How a Zeeman field on H polarizes the rest of SiH₂Cl⁻

SiH₂Cl⁻ has the mirror plane yz, with z pointing from Si to Cl and the SiH₂ bisector tilted by ω from −z towards +y. It has Si–H = 1.56 Å, Si–Cl = 2.28 Å, ∠HSiH = 91° and ω = 81°. Ĥ is the Coulomb Hamiltonian of 14 electrons (20 more are frozen) in 10 orbitals: 9a′² 10a′² 11a′² 3a″² 12a′² 4a″² 13a′² of Hartree–Fock (RHF) in aug-cc-pVDZ, and the 3 virtual combinations closest to the STO-3G space. Its rounded integrals define a finite-basis problem, not the continuum one. Energies are in Eh, with totals counted from E(RHF) = −749.639 Eh. The Fock levels are 9a′ −0.858 (95% on Cl), 10a′ −0.470 (53% on Si), 11a′ −0.286 (70% on Cl), 3a″ −0.278 (56% on Cl), 12a′ −0.254 (93% on Cl), 4a″ −0.218, 13a′ −0.101 (77% on Si), 14a′ 0.463 (82% on Si), 5a″ 0.594 (67% on Si) and 15a′ 0.697 (59% on Si). Percentages are uncertified weights of orbitals on sets of like atoms and, below, of vectors in excitations i → a of the RHF determinant (only the largest are listed).

ψ is the lowest of 2528 ¹A′ states (in Cs), with energy E₀. Let O_b be the valence spin S_z on atom b, in Löwdin-orthogonalized projections of the valence STO-3G functions. Adding −εO_a to Ĥ, where a is one of the H atoms, changes ⟨O_b⟩ by εR_b to first order. Bound R_b, first when b is one of the H atoms, 2 bonds away. Bounds are rounded outwards. Widths are taken from the printed bounds; other table entries, intermediate steps and diagnostics use unrounded values.

As an exception, the self-response's ratio to the uncoupled one comes from the printed numbers. Its range is rounded outwards.

R_b = 2⟨f|K⁻¹|g⟩, where K = Ĥ − E₀, and f and g are O_aψ and O_bψ, both triplets. An untimed diagonalization, then verified, supplies ψ and the gap in K ⪰ Δ for each symmetry in which f has a part:
symmetry | states | lowest state | Δ | f consists of | ‖f‖ | ‖g‖ | ⟨f, g⟩
³A′ | 3444 | 96% 13a′ → 14a′ | 0.238 | 29% 4a″ → 5a″ and 27% 10a′ → 15a′ | 0.2627 | 0.2627 | 0.069
³A″ | 3486 | 90% 13a′ → 5a″ | 0.362 | 35% 4a″ → 15a′ and 22% 10a′ → 5a″ | 0.26 | 0.26 | −0.0676

For any x and y, with residuals r = f − Kx and s = g − Ky, J = ⟨f, y⟩ + ⟨x, s⟩ is off by ⟨r|K⁻¹|s⟩. As ‖2K⁻¹ − 1/Δ‖ ≤ 1/Δ, R_b lies in 2J + (⟨r, s⟩ ± ‖r‖‖s‖)/Δ, summed over symmetries (Barnsley–Robinson). With x = y = 0 this is (0.06899 ± 0.2627×0.2627)/0.238 + (−0.06761 ± 0.2600×0.2600)/0.362 ≈ [−0.38, 0.58]. Taking x = f/ω, with f's mean excitation energy ω = 0.463 and 0.476, and y likewise, gives 0.0140 + (0.004244 ± 0.06515×0.06515)/0.238 + (−0.002025 ± 0.04500×0.04500)/0.362 ≈ [0.002, 0.050]. Later rows make J stationary in larger spaces: the span of O_cψ over all atoms c, or excitations of the determinant. Widths are relative to the uncertified R_b = 0.0184.
x and y | dimension | ms | 2J | centre shift | ± | R_b | relative width | R_a
x = y = 0 | 0 | 60 | 0 | 0.103 | 0.477 | [−0.38, 0.58] | 5220% | [0.00, 0.96]
x ∝ f, y ∝ g | 2 | 96 | 0.014 | 0.0122 | 0.0234 | [0.002, 0.050] | 261% | [0.582, 0.630]
span of all O_cψ | 3 | 80 | 0.014 | 0.0122 | 0.0234 | [0.002, 0.050] | 261% | [0.582, 0.630]
singles | 21 | 320 | 0.016 | 0.032 | 0.116 | [−0.07, 0.17] | 1300% | [0.55, 0.80]
up to doubles | 294 | 230 | 0.015 | 0.031 | 0.107 | [−0.07, 0.16] | 1250% | [0.56, 0.78]
up to triples | 1617 | 1200 | 0.01837 | 0.0007 | 0.00249 | [0.0165, 0.0216] | 28% | [0.6018, 0.6069]
up to quadruples | 4200 | 1100 | 0.01837 | 0.00043 | 0.00125 | [0.0175, 0.0201] | 14% | [0.6021, 0.6047]
up to quintuples | 6342 | 1800 | 0.0184078 | 0.0000009 | 0.0000028 | [0.018405, 0.018412] | 0.038% | [0.602352, 0.602359]

Pooling the symmetries, with one gap and total norms, would make the doubles' interval 1.2 times as wide. The 3 vectors made from the correlated ψ give an interval 4.8 times narrower than the 294 excitations of the determinant.

For all atoms, beside the uncertified sum over uncoupled RHF orbitals:
b | bonds from H | ⟨f, g⟩ | uncoupled | x ∝ f, y ∝ g | span of all O_cψ | up to quintuples | first of all the trial spaces to fix the sign
H | 0 | 0.1366 | 0.248 | [0.582, 0.630] | [0.582, 0.630] | [0.602352, 0.602359] | x ∝ f, y ∝ g
Si | 1 | −0.1373 | −0.243 | [−0.69, −0.58] | [−0.681, −0.581] | [−0.618501, −0.618492] | x ∝ f, y ∝ g
Cl | 2 | −0.0007 | −0.005 | [−0.034, 0.032] | [−0.034, 0.031] | [−0.002269, −0.002266] | up to quadruples
H | 2 | 0.0014 | −0.001 | [0.002, 0.050] | [0.002, 0.050] | [0.018405, 0.018412] | x ∝ f, y ∝ g

Alternation of the sign with the number of bonds provably fails at Cl. By the best bounds on R_a, the self-response is 2.42 to 2.43 times the uncoupled one.